Error bounds on the kinetic energy of nitrosyl chloride

Nitrosyl chloride, ClNO, lies in the yz plane, with z pointing from N to O and Cl on the +y side. It has Cl–N = 2.00 Å, N–O = 1.14 Å and ∠ClNO = 114°. Ĥ is the Coulomb Hamiltonian of 14 electrons (18 more are frozen) in 10 orbitals: 9a′² 10a′² 11a′² 2a″² 3a″² 12a′² 13a′² of Hartree–Fock (RHF) in cc-pVDZ, and the 3 virtual combinations closest to the STO-3G space. Its rounded integrals define a finite-basis problem, not the continuum one. Energies are in mEh, with totals counted from E(RHF) = −588.713 Eh. The Fock levels are 9a′ −972 (50% on O), 10a′ −774 (60% on O), 11a′ −766 (50% on N), 2a″ −729 (58% on O), 3a″ −451, 12a′ −451, 13a′ −426 (57% on Cl), 4a″ 85 (59% on N), 14a′ 109 (53% on N) and 15a′ 775 (54% on N). Percentages are uncertified weights of orbitals on atoms and, below, of vectors in excitations i → a of the RHF determinant (only the largest are listed).

ψ is the lowest of 2528 ¹A′ states (in Cs), and A is the kinetic energy, ½Σp² over the 14 active electrons (in Eh). Operators are projected on these states. Enclose ⟨A⟩ in ψ from the means E, a and standard deviations σ, Δ of Ĥ, A in trial states φ: the normalized Møller–Plesset wavefunctions through a given order. A sharp floor under the second level may be used. Bounds are rounded outwards. Widths are taken from the printed bounds; other table entries, intermediate steps and diagnostics use unrounded values.

As an exception, ratios quoted in the text come from the printed numbers. Bounds on sin θ are rounded up, and the worst-case cos θ down.

The one-electron matrix of A has the rounded eigenvalues 1.78, 1.88, 2.19, 2.25, 2.37, 2.66, 2.94, 3.22, 3.54, 5.27. Filling the unrounded ones from either end with 7 pairs gives A₋ = 32.1 ≤ A ≤ A₊ = 44.5. Shell by shell, RHF gives 2×2.985 (9a′) + 2×2.155 (10a′) + 2×2.428 (11a′) + 2×1.968 (2a″) + 2×2.213 (3a″) + 2×2.265 (12a′) + 2×2.450 (13a′) ≈ 32.93. The determinant's Δ² = 2×0.432² (9a′ → 15a′) + 2×0.430² (2a″ → 4a″) + 2×0.312² (10a′ → 14a′) + 2×0.282² (11a′ → 15a′) + 2×0.255² (9a′ → 14a′) + 2×0.146² (13a′ → 14a′) + … ≈ 1.14², and its σ² = 454² is 18% 11a′ 2a″ → 4a″ 15a′, 16% 2a″² → 4a″² and 16% 10a′ 2a″ → 4a″ 14a′. The second ¹A′ level (60% 3a″ → 4a″), rounded down, is β = 49. A verified Cholesky factorization of Ĥ − β plus a rank-one term proves that only ψ lies below it (this step needs the whole matrix, and is not timed below).

Write ψ = φ cos θ + χ sin θ, with χ ⊥ φ. Any admixture of levels above β adds to the spread of φ's energy, so (Temple, Eckart) tan θ ≤ σ/(β − E), which for order 2 is 128.6/(49 + 127.1): at worst, sin θ = 0.590 and cos θ = 0.8074. If B ⪰ 0 has mean b in φ, Cauchy–Schwarz gives ⟨B⟩ ≥ ⟨ψ|B|φ⟩²/b ≥ (b cos θ − Δ sin θ)²/b for a positive bracket (Weinhold). Here a = 33.12 and Δ = 1.288. For B = A − 32.1 the bracket is 1.02×0.8074 − 1.288×0.590 = 0.06, which adds next to nothing to A₋. For B = 44.5 − A the bracket is 11.38×0.8074 − 1.288×0.590 = 8.43, so ⟨A⟩ ≤ 44.5 − 8.43²/11.38 ≈ 38.3.

The same steps for each trial state, with the milliseconds taken to find it, give:
φ | dimension | ms | E | σ | a | Δ | sin θ ≤ | lower | upper
RHF | 1 | <0.1 | 0.0 | 454 | 32.93 | 1.14 | 0.995 | A₋ | A₊
order 1 | 136 | 8 | −112.0 | 210 | 33.08 | 1.22 | 0.795 | A₋ | 41.4
order 2 | 1528 | 13 | −127.1 | 129 | 33.12 | 1.29 | 0.590 | A₋ | 38.3
order 3 | 2528 | 22 | −130.9 | 93.4 | 33.18 | 1.31 | 0.461 | 32.2 | 36.7
order 4 | 2528 | 28 | −132.2 | 70.1 | 33.18 | 1.33 | 0.361 | 32.3 | 35.6
order 6 | 2528 | 46 | −133.1 | 46.0 | 33.19 | 1.33 | 0.245 | 32.5 | 34.5
order 8 | 2528 | 59 | −133.2 | 45.0 | 33.20 | 1.34 | 0.240 | 32.6 | 34.5

The width at order 8 is 6.9 times 0.274, the distance from RHF's 32.928 to the uncertified true 33.202.

Diagonalization (uncertified) gives E₀ = −133.56 and ⟨A⟩ = 33.202, and locates the slack. For some of the trial states, the table compares the bound on sin θ that an exact E₀ would allow with the true value, and then shows what the error χ is made of and how much it changes ⟨A⟩:
φ | E − E₀ | Eckart's √((E − E₀)/(β − E₀)) | true sin θ | χ | cosine of χ and (A − a)φ | linear term, sin 2θ ⟨χ, Aφ⟩ | ⟨A⟩ − a
order 2 | 6.5 | 0.19 | 0.085 | 48% doubles | 0.33 | 0.072 | 0.087
order 3 | 2.7 | 0.13 | 0.052 | 38% singles | 0.13 | 0.017 | 0.023
order 4 | 1.3 | 0.085 | 0.033 | 45% doubles | 0.24 | 0.021 | 0.023
order 6 | 0.48 | 0.052 | 0.016 | 47% doubles | 0.17 | 0.0074 | 0.0079
order 8 | 0.37 | 0.045 | 0.011 | 41% doubles | 0.10 | 0.0029 | 0.0032

At order 3, the bound on sin θ is 8.9 times the truth: it allows for an error only 183 above E₀, while the root-mean-square excitation is 1800.

With order 8's sin θ ≤ 0.240, other observables are bounded too:
observable | range | RHF | a | Δ | lower | upper
electric field gradient at Cl, Σq(3x² − r²)/r⁵ over all other charges q, about that nucleus (in a.u.) | [−10.2, 11.4] | −1.3 | −1.2 | 2.53 | −2.9 | 0.8
dipole moment μ_y, Σqy over all charges q, about the centre of nuclear charge (in D) | [−12.6, 45.7] | −2 | −1.7 | 4.91 | −4.5 | 3.4

Varying Cl–N, with new orbitals, order 8 gives:
Cl–N | β − E | σ | sin θ ≤ | range | a | Δ | lower | upper
1.70 Å | 267 | 12.5 | 0.0468 | [32.8, 46.1] | 33.82 | 1.37 | 33.69 | 33.98
2.00 Å | 182 | 45.0 | 0.240 | [32.1, 44.5] | 33.2 | 1.34 | 32.6 | 34.5
2.30 Å | 94 | 348 | 0.966 | [31.6, 43.6] | 32.7 | 1.24 | A₋ | 43.4
2.70 Å | −1162 | 1860 | no bound | – | – | – | – | –
3.20 Å | −3413 | 1550 | no bound | – | – | – | – | –